Ising model on the simple cubic lattice, with J₁, J₃, J₄, J₅, J₆ and J₇

The infinite simple cubic lattice consists of the integer points (x, y, z), with metric R² = x² + y² + z². Each site has a spin σ = ±1, and H = Σ J σᵢσⱼ, counting each pair once, with couplings labelled by symmetry class.

class | R² | example | pairs per site
1 | 1 | (0,0,0) to (1,0,0) | 3
3 | 3 | (0,0,0) to (1,1,1) | 4
4 | 4 | (0,0,0) to (2,0,0) | 3
5 | 5 | (0,0,0) to (2,1,0) | 12
6 | 6 | (0,0,0) to (2,1,1) | 12
7 | 8 | (0,0,0) to (2,2,0) | 6

Bound the ground-state energy per site, E₀, for (J₁, J₃, J₄, J₅, J₆, J₇) = (−3, −1, −1, 1, 1, 1), (3, −1, 1, 1, 1, 1), (10, −2, 2, −3, 1, −1) and (−20, 4, 5, 6, 2, 4).

With spatial averages C = ⟨σᵢσⱼ⟩, the energy per site is E = 3J₁C₁ + 4J₃C₃ + 3J₄C₄ + 12J₅C₅ + 12J₆C₆ + 6J₇C₇. An inequality that holds in every state of a small cluster can be averaged over all the cluster's symmetry images. That makes it a linear constraint on these moments in any configuration, periodic or not. Below, a, b, c, … are the values on a cluster's sites, in order, and brackets give the classes of their pairs. Each step adds a constraint that the last optimum violates, and minimizes E again. The steps were picked from a wider search, with the final certificate known.

For (−3, −1, −1, 1, 1, 1), E = −9C₁ − 4C₃ − 3C₄ + 12C₅ + 12C₆ + 6C₇. Term by term, E ≥ −46 at the moments (C₁, C₃, C₄, C₅, C₆, C₇) = (1, 1, 1, −1, −1, −1).
On the triangle a (2,0,0), b (0,2,0), c (0,0,1) [ac, bc in class 5; ab in 7], ⟨(a+b+c)²⟩ = 3 + 4C₅ + 2C₇ ≥ 1, as the sum is odd, so L₁ = 1 + 2C₅ + C₇ ≥ 0. It was −2 at the last optimum; now linear programming gives E ≥ −34 at (1, 1, 1, −1, −1, 1).
On the triangle a (0,0,0), b (1,0,0), c (2,1,1) [ab in 1; bc in 3; ac in 6], (a−b+c)² ≥ 1 gives L₂ = 1 − C₁ − C₃ + C₆ ≥ 0. It was −2; now E ≥ −26 at (1, −1, 1, −1, −1, 1).
On (1,2,0), (0,0,1), (2,1,2) [all pairs in class 6], (a+b+c)² ≥ 1 gives L₃ = 1 + 3C₆ ≥ 0. It was −2; now E ≥ −62/3 at (1, −1/3, 1, −1, −1/3, 1).
On (0,0,0), (2,0,0), (0,1,0) [ac in 1; ab in 4; bc in 5], (b+c−a)² ≥ 1 gives L₄ = 1 − C₁ − C₄ + C₅ ≥ 0. It was −2; now E ≥ −53/3 at (1, −1/3, 0, 0, −1/3, −1).
On (2,0,0), (0,2,0), (0,0,2) [all pairs in class 7], (a+b+c)² ≥ 1 gives L₅ = 1 + 3C₇ ≥ 0. It was −2; now E ≥ −50/3 at (1, −1/3, −1/3, −1/3, −1/3, −1/3).
On (0,0,0), (1,0,0), (2,0,0) [ab, bc in 1; ac in 4], (a−b+c)² ≥ 1 gives L₆ = 1 − 2C₁ + C₄ ≥ 0. It was −4/3; now E ≥ −142/9 at (5/9, 1/9, 1/9, −1/3, −1/3, −1/3).
On the centred tetrahedron a (0,0,0), b (2,2,0), c (1,1,1), d (2,0,2), e (0,2,2) [ac, bc, cd, ce in 3; ab, ad, ae, bd, be, de in 7], ⟨(a+b−c+d+e)²⟩ = 5 − 8C₃ + 12C₇ ≥ 1, so L₇ = 1 − 2C₃ + 3C₇ ≥ 0. It was −2/9; now E ≥ −125/8 at (13/24, 1/8, 1/12, −3/8, −1/3, −1/4).
On a (−1,0,0), b (0,0,0), c (1,0,0), d (0,2,0), e (0,0,2), add these lines, whose means follow the arrows:
  −(ab + bc) → −2C₁
  ac − (bd + be) → −C₄
  ad + ae + cd + ce → 4C₅
  de → C₇
Over 2⁵ states the least sum is −2, so L₈ = 2 − 2C₁ − C₄ + 4C₅ + C₇ ≥ 0. It was −11/12; now E ≥ −13 at (2/3, 0, 1/3, 0, −1/3, −1/3).
The certificate is E + 13 = 3L₂ + 3L₃ + (1/2)L₅ + (1/2)L₇ + 3L₈, in which no term is negative. From above, a search of periodic cells suggests σ = −1 only where z ≡ 0, 1 mod 4 (4-site cell). Per cell 2 of 12, 8 of 16, 4 of 12, 24 of 48, 32 of 48 and 16 of 24 pairs are antiparallel, which matches the optimum, so E₀ = −13.
Relative to the ordering energy (a uniformly random configuration’s energy minus this one’s), 13, the gap went 254%, 162%, 100%, 59%, 36%, 28%, 21%, 20%, 0, and dropping one constraint reopens it to 13% (L₂), 46% (L₃), 7.7% (L₇) or 20% (L₈). Dropping just L₅ costs nothing. For general couplings the multipliers are 2J₄ − 3J₁ − 4J₅ on L₂, (3J₁ − 2J₄ + 4J₅ + 12J₆)/3 on L₃, −4J₄ − 4J₅ on L₄, (12J₃ + 4J₄ + 12J₇ − 9J₁ − 20J₅)/6 on L₅, (3J₁ − 4J₃ − 2J₄ + 4J₅)/2 on L₇ and J₄ + 4J₅ on L₈. Varying J₆ alone, the proof holds for J₆ ≥ 1/4.

For (3, −1, 1, 1, 1, 1), E = 9C₁ − 4C₃ + 3C₄ + 12C₅ + 12C₆ + 6C₇. With L₁ to L₈, E ≥ −26 at (−1, 1, −1, −1, −1/3, 1).
On the sites of L₆, (a+b+c)² ≥ 1 gives L₉ = 1 + 2C₁ + C₄ ≥ 0. It was −2; now E ≥ −20 at (−1, 1, 1, −1, −1/3, 1).
On a (2,0,−1), b (0,−1,0), c (0,0,0), d (2,0,0), e (0,1,0), f (2,0,1) [ad, bc, ce, df in 1; af, be, cd in 4; ac, bd, cf, de in 5; ab, ae, bf, ef in 6], ⟨(a+b+c+d+e+2f)²⟩ = 9 + 10C₁ + 8C₄ + 10C₅ + 12C₆ ≥ 1, so L₁₀ = 4 + 5C₁ + 4C₄ + 5C₅ + 6C₆ ≥ 0. It was −4; now E ≥ −47/3 at (−2/3, 1, 1, −2/3, −2/9, 1/3).
On a (0,0,0), b (1,2,0), c (2,0,1), d (2,1,1), e (0,1,2), add:
  cd → C₁
  bd → C₃
  ab + ac + ae + de → 4C₅
  ad + bc + be + ce → 4C₆
Over 2⁵ states the least sum is −2, so L₁₁ = 2 + C₁ + C₃ + 4C₅ + 4C₆ ≥ 0. It was −11/9; now E ≥ −14 at (−1, 1, 1, −2/3, 1/6, 1/3).
On a (0,0,0), b (1,0,0), c (2,0,0), d (0,1,0), e (2,1,0), f (0,0,1), g (2,0,1), k (1,1,1) [ab, ad, af, bc, ce, cg in 1; bd, be, bf, bg, bk, df, dk, eg, ek, fk, gk in a further class 2, with R² = 2; ak, ck in 3; ac, de, fg in 4; ae, ag, cd, cf in 5; dg, ef in 6], ⟨(2a+3b+2c+d+e+f+g−2k)²⟩ = 25 + 40C₁ − 16C₃ + 12C₄ + 16C₅ + 4C₆ ≥ 1, so L₁₂ = 6 + 10C₁ − 4C₃ + 3C₄ + 4C₅ + C₆ ≥ 0. It was −15/2; now E ≥ −11 at (−2/3, 0, 1/3, 0, −1/3, −1/3).
The certificate is E + 11 = (13/33)L₃ + (1/66)L₅ + (131/66)L₇ + (4/11)L₁₀ + (67/33)L₁₁ + (17/33)L₁₂. Take σ = −1 only where 2x + 2y + z ≡ 0, 1 mod 4 (4-site cell). Per cell 10 of 12, 8 of 16, 4 of 12, 24 of 48, 32 of 48 and 16 of 24 pairs are antiparallel, which matches the optimum, so E₀ = −11.
Relative to the ordering energy, 11, the gap went 136%, 82%, 42%, 27%, 0, and dropping one constraint reopens it to 7.1% (L₃), 29% (L₇), 11% (L₁₀), 24% (L₁₁) or 27% (L₁₂). Dropping just L₅ costs nothing. The simpler choice of σ = −1 only where y + z ≡ 0 mod 2 (2-site cell) has moments (−1/3, 1, 1, −1/3, −1/3, 1), so the certificate's nonzero terms are L₅ = 4, L₇ = 2 and L₁₀ = 8/3, and it lies (1/66)·4 + (131/66)·2 + (4/11)·(8/3) = 5 above the lower bound.

For (10, −2, 2, −3, 1, −1), E = 30C₁ − 8C₃ + 6C₄ − 36C₅ + 12C₆ − 6C₇. With L₁ to L₁₂, E ≥ −226/3 at (−1, 2/3, 1, 1, −1/3, 1).
On (0,0,0), (1,0,0), (2,2,0) [ab in 1; bc in 5; ac in 7], (a+b−c)² ≥ 1 gives L₁₃ = 1 + C₁ − C₅ − C₇ ≥ 0. It was −2; now E ≥ −50 at (−1/3, 0, −1/3, 1, −1/3, −1/3).
On a (0,−1,0), b (0,0,0), c (2,0,0), d (0,1,0), e (2,0,1) [ab, bd, ce in 1; ad, bc in 4; ac, be, cd in 5; ae, de in 6], ⟨(a+b−c+d−e)²⟩ = 5 + 6C₁ − 6C₅ − 4C₆ ≥ 1, so L₁₄ = 2 + 3C₁ − 3C₅ − 2C₆ ≥ 0. It was −4/3; now E ≥ −48 at (0, 2/3, −1, 8/9, −1/3, 1/9).
On a (0,0,0), b (1,0,0), c (2,0,0), d (0,1,0), e (1,1,0), f (2,1,0), g (0,2,0), k (1,2,0), l (2,2,0), m (1,1,2), add:
  2(be + de + ef + ek) → 8C₁
  ac + ag + bk + cl + df + gl − 2em → 4C₄
  −(af + ak + bg + bl + bm + cd + ck + dl + dm + fg + fm + km) → −12C₅
  am + cm + gm + lm → 4C₆
  bd + bf + dk + fk − (ae + ce + eg + el) → 0, in class 2
Over 2¹⁰ states the least sum is −8, so L₁₅ = 2 + 2C₁ + C₄ − 3C₅ + C₆ ≥ 0. It was −2; now E ≥ −36 at (−86/153, 2/3, 67/153, 50/153, −1/3, 1/9).
On a (0,0,−1), b (1,0,−1), c (0,1,−1), d (0,−1,0), e (1,−1,0), f (−1,0,0), g (0,0,0), k (1,0,0), l (−1,1,0), m (0,1,0), o (1,1,0), p (0,−1,1), r (−1,0,1), s (0,0,1), t (1,0,1), u (0,1,1), add:
  6(ag + dg + fg) + 2(gk + gm + gs) + bk + cm + ek + lm + ps + rs → 30C₁
  −(ae + al + bd + cf + dr + fp) − 2(ao + dt + fu) → −12C₃
  bt + cu + eo + lo + pu + rt → 6C₄
  −(bs + cs + em + kl + kr + mp) − 2(ap + ar + at + au + bf + cd + dl + do + du + ef + fo + ft) → −30C₅
  bl + bp + bu + ce + cr + ct + er + eu + lp + lt + op + or → 12C₆
  −2(br + cp + el) → −6C₇
  2(ad + af + df + ot + ou + tu) + ak + am + bo + co + dk + ds + et + fm + fs + lu + pt + ru − 2(bg + cg + eg + gl + gp + gr) − 4(go + gt + gu) → 0, in class 2
Over 2¹⁶ states the least sum is −24, so L₁₆ = 4 + 5C₁ − 2C₃ + C₄ − 5C₅ + 2C₆ − C₇ ≥ 0. It was −36/17; now E ≥ −30 at (1/7, 0, 1, 1, −2/7, 1/7).
On a (0,0,0), b (1,0,0), c (2,0,0), d (0,1,0), e (2,1,0), f (0,2,0), g (2,2,0), k (0,0,1), l (2,2,1), m (0,0,2), o (2,0,2), p (0,1,2), r (2,1,2), s (0,2,2), t (1,2,2), u (2,2,2), add:
  6(ad + ru) + 4(df + or) + 3(ce + eg + mp + ps) + ab + ak + lu + tu → 36C₁
  4(af + cg + ms + ou) + co + fg + fs + mo − 3(ac + am + de + dp + er + gu + pr + su) → −4C₄
  −(bg + cl + ks + mt) − 2(ae + ap + bm + bo + ck + eu + fl + ft + gt + ko + ls + pu) − 3(cr + dg + ds + ef + eo + fp + mr + op) − 4(bf + cd + dm + fk + gr + lo + ot + rs) → −84C₅
  4(bl + kt) + 2(bp + br + dl + dt + ek + et + kr + lp) → 24C₆
  4dr − (cf + fm + go + os) − 2(ag + as + cu + mu) − 4(ao + fu) → −16C₇
  bd + dk + lr + rt − (be + el + kp + pt) → 0, in class 2
  2(al + ar + at + bu + du + ku) − 2(bs + ct + do + fr + gk + lm) → 0, in a further class 8, with R² = 9
Over 2¹⁶ states the least sum is −44, so L₁₇ = 11 + 9C₁ − C₄ − 21C₅ + 6C₆ − 4C₇ ≥ 0. It was −12; now E ≥ −26 at (−1/3, 0, −1/3, 1/3, 0, 1/3).
The certificate is E + 26 = (7/11)L₉ + (2/11)L₁₃ + (3/11)L₁₄ + (20/11)L₁₅ + 4L₁₆ + (5/11)L₁₇. Take σ = −1 only where x + y − z ≡ 0 mod 3 (3-site cell). Per cell 6 of 9, 6 of 12, 6 of 9, 12 of 36, 18 of 36 and 6 of 18 pairs are antiparallel, which matches the optimum, so E₀ = −26.
Relative to the ordering energy, 26, the gap went 190%, 92%, 85%, 38%, 15%, 0, and dropping one constraint reopens it to 0.88% (L₉), 0.34% (L₁₃), 3.4% (L₁₄), 5.6% (L₁₅), 27% (L₁₆) or 15% (L₁₇). As C₁ = −1/3 + (61/66)L₉ − (6/11)L₁₃ + (1/66)L₁₄ − (26/33)L₁₅ + (3/22)L₁₇, any configuration within ε of E₀ has −1/3 − 3ε ≤ C₁ ≤ −1/3 + (61/42)ε.

For (−20, 4, 5, 6, 2, 4), E = −60C₁ + 16C₃ + 15C₄ + 72C₅ + 24C₆ + 24C₇. With L₁ to L₁₇, E ≥ −73 at (1/3, −1, −1/3, −1/3, 0, −1/3).
On a (1,1,−1), b (0,0,0), c (2,0,0), d (0,2,0), e (2,2,0), f (0,0,1), g (2,0,1), k (0,2,1), l (2,2,1), m (1,1,2), add:
  ab + ac + ad + ae + fm + gm + km + lm → 8C₃
  2(bg + bk + cf + cl + df + dl + eg + ek) → 16C₅
  af + ag + ak + al + bm + cm + dm + em → 8C₆
  2(be + cd + fl + gk) → 8C₇
Over 2¹⁰ states the least sum is −8, so L₁₈ = 1 + C₃ + 2C₅ + C₆ + C₇ ≥ 0. It was −1; now E ≥ −535/9 at (8/27, 2/9, −11/27, −11/27, −2/9, −5/27).
On a cluster of 19 sites, optimized weights (not listed), checked on all 2¹⁹ states, give L₁₉ = 15 + 6C₁ + 16C₃ + 21C₄ + 16C₅ + 40C₆ + 10C₇ ≥ 0. It was −148/27; now E ≥ −9286/159 at (17/106, −95/318, −36/53, −75/106, 77/318, 25/53).
On a (0,0,−1), b (0,−1,0), c (−1,0,0), d (0,0,0), e (1,1,0), f (1,0,1), g (0,1,1), k (1,1,1) [ad, bd, cd, ek, fk, gk in 1; ab, ac, bc, de, df, dg, ef, eg, fg in 2; ae, bf, cg, dk in 3; af, ag, be, bg, ce, cf in 5; ak, bk, ck in 6], ⟨(a+b+c−2d+e+f+g−k)²⟩ = 11 − 18C₁ + 10C₃ + 12C₅ − 6C₆ ≥ 1, so L₂₀ = 5 − 9C₁ + 5C₃ + 6C₅ − 3C₆ ≥ 0. It was −925/318; now E ≥ −403/7 at (11/21, −1/14, 1/21, −1/7, −13/42, −1/3).
The certificate is E + 403/7 = 18L₆ + 12L₈ + (54/7)L₁₈ + (3/7)L₁₉ + (2/7)L₂₀. Take σ = −1 only where y − z ≡ 0, 1 mod 4 (4-site cell). Per cell 4 of 12, 8 of 16, 8 of 12, 32 of 48, 24 of 48 and 16 of 24 pairs are antiparallel, and the moments are (1/3, 0, −1/3, −1/3, 0, −1/3), so −403/7 ≤ E₀ ≤ −57. The gap, (3/7)·(4/3) = 4/7, comes from L₁₉ = 4/3. The search did not close it.
Relative to the ordering energy, 57, the gap went 28%, 4.3%, 2.5%, 1.0%, and dropping one constraint widens it to 25% (L₆), 16% (L₈), 1.6% (L₁₈), 4.3% (L₁₉) or 2.5% (L₂₀). The simpler choice of σ = −1 only where z ≡ 0 mod 2 (2-site cell) has moments (1/3, −1, 1, 1/3, −1/3, 1), so the certificate's nonzero terms are L₆ = 4/3, L₈ = 8/3, L₁₈ = 4/3 and L₁₉ = 24, and it lies 18·(4/3) + 12·(8/3) + (54/7)·(4/3) + (3/7)·24 = 536/7 above the lower bound.

The searches whose results were kept took 3 s.